Rydberg blockade on a 5×4 array, at detuning Δ = 0

20 atoms sit on a square grid of spacing 1:
  1  2  3  4
  5  6  7  8
  9 10 11 12
 13 14 15 16
 17 18 19 20
A radius of 2.1 blockades 77 pairs. No such pair may be doubly excited. In units of half the Rabi frequency, H = −Σ σˣᵢ − Δk on the allowed configurations, where k counts excited atoms and Δ = 0. Bound the lowest energy E₀.

Bounds, including those on Hψ/ψ, ⟨k⟩ and the cliques' levels, are rounded outwards (lower ones down, upper ones up). Widths come from the printed bounds.

Keeping the blockade only inside the cliques {1,3}, {2,5,6,7,10}, {4}, {8,11,12,16}, {9,13,14,17}, {15,18,19,20} enlarges the space, which can only lower the energy. Each clique is then a superatom whose drive grows as √size, with lowest level −√5 > −2.237, −√4 = −2, −√2 > −1.415 and −√1 = −1, so E₀ ≥ −2.237 − 3×2 − 1.415 − 1 = −10.652.

Off-diagonal elements are ≤ 0, so E₀ ≥ min Hψ/ψ for any ψ > 0 (Barta). The N(k) configurations with k excitations leave at most F(k) atoms free to be excited. Take ψ = 0.5ᵏ. Then Hψ/ψ (last column) is lowest for an excited set that leaves the most free:
k | N | such a set | its free atoms | F | −k/0.5 − 0.5F ≥
0 | 1 | {} | {1…20} | 20 | −10
1 | 20 | {1} | {4,7,8,10…20} | 14 | −9
2 | 113 | {1,4} | {10,11,13…20} | 10 | −9
3 | 204 | {1,4,17} | {10,11,15,16,20} | 5 | −8.5
4 | 93 | {1,4,10,17} | {16,20} | 2 | −9
5 | 6 | {1,4,10,16,17} | {} | 0 | −10
So this ψ gives E₀ ≥ −10.00. From above, ψ = 0.4ᵏ weights the rows by N×0.16ᵏ ≈ 1, 3.20, 2.89, 0.836, 0.0609, 0.000629. The unrounded weights give ⟨k⟩ ≥ 1.469, so E₀ ≤ −(2/0.4)⟨k⟩ ≤ −7.34.

Now let ψ be any function of k. Barta gives E₀ ≥ −8.92 if every ratio r(k) = ψ(k+1)/ψ(k) has F(k)r(k) ≤ 8.92 − k/r(k−1). Rounding each down:
  r(0) = 8.92/20 → 0.446
  r(1) = (8.92 − 1/0.446)/14 → 0.4769
  r(2) = (8.92 − 2/0.4769)/10 → 0.4726
  r(3) = (8.92 − 3/0.4726)/5 → 0.5144
  r(4) = (8.92 − 4/0.5144)/2 → 0.5719
and finally 8.92 − 5/0.5719 ≈ 0.18 ≥ 0. This is a tridiagonal eigenproblem with squared off-diagonals (k+1)F(k) = 20, 28, 30, 20, 10. Rayleigh's upper bound replaces F(k) by its mean (k+1)N(k+1)/N(k), giving 20, 2²×113/20 ≈ 22.6, 3²×204/113 ≈ 16.2, 4²×93/204 ≈ 7.29, 5²×6/93 ≈ 1.61.

Or each excited atom brings its own factor:
atoms | neighbours | factor | true occupation ≈
1, 4, 17, 20 | 1: {2,3,5,6,9} | 0.58 | 0.17
2, 3, 18, 19 | 2: {1,3…7,10} | 0.38 | 0.07
5, 8, 13, 16 | 5: {1,2,6,7,9,10,13} | 0.5 | 0.09
9, 12 | 9: {1,5,6,10,11,13,14,17} | 0.52 | 0.05
6, 7, 14, 15 | 6: {1,2,3,5,7…11,14} | 0.37 | 0.04
10, 11 | 10: {2,5,6,7,9,11…15,18} | 0.47 | 0.06
Of the 437 configurations, none is worse than the first of these three:
  {1,4,10,16,17} excited, none free: −3/0.58 − 1/0.47 − 1/0.5 ≥ −9.301
  none excited, all free: −4×0.58 − 4×0.38 − 4×0.5 − 4×0.37 − 2×0.52 − 2×0.47 ≥ −9.300
  {3,5,16,18} excited, none free: −2/0.38 − 2/0.5 ≥ −9.264
So E₀ ≥ −9.301, against −10.00 with one factor.

Barta's and Rayleigh's bounds, each optimized separately, with parameters counted after symmetry and widths relative to the 7.5318 that driving provably gains:
  ψ(k), from the two tridiagonal eigenvalues (5 parameters): [−8.9176, −7.3847], 20%
  a factor per excited atom (6 parameters): [−9.2881, −7.4843], 24%
  × a function of k (10 parameters): [−8.2043, −7.5036], 9.3%
  × a factor per free atom (16 parameters): [−7.6821, −7.5296], 2.0%
  × pair factors at distance 2 in the blockade graph (39 parameters): [−7.5969, −7.5304], 0.88%
  eigenvector (all 437 configurations): [−7.5319, −7.5318]

Elsewhere ψ(k) gives [−3.93, −3.63] at Δ = −4, [−14.48, −11.78] at Δ = 2 and [−100.50, −100.08] at Δ = 20. For large Δ the ends approach −5Δ − 10/Δ and −5Δ − 1.61/Δ.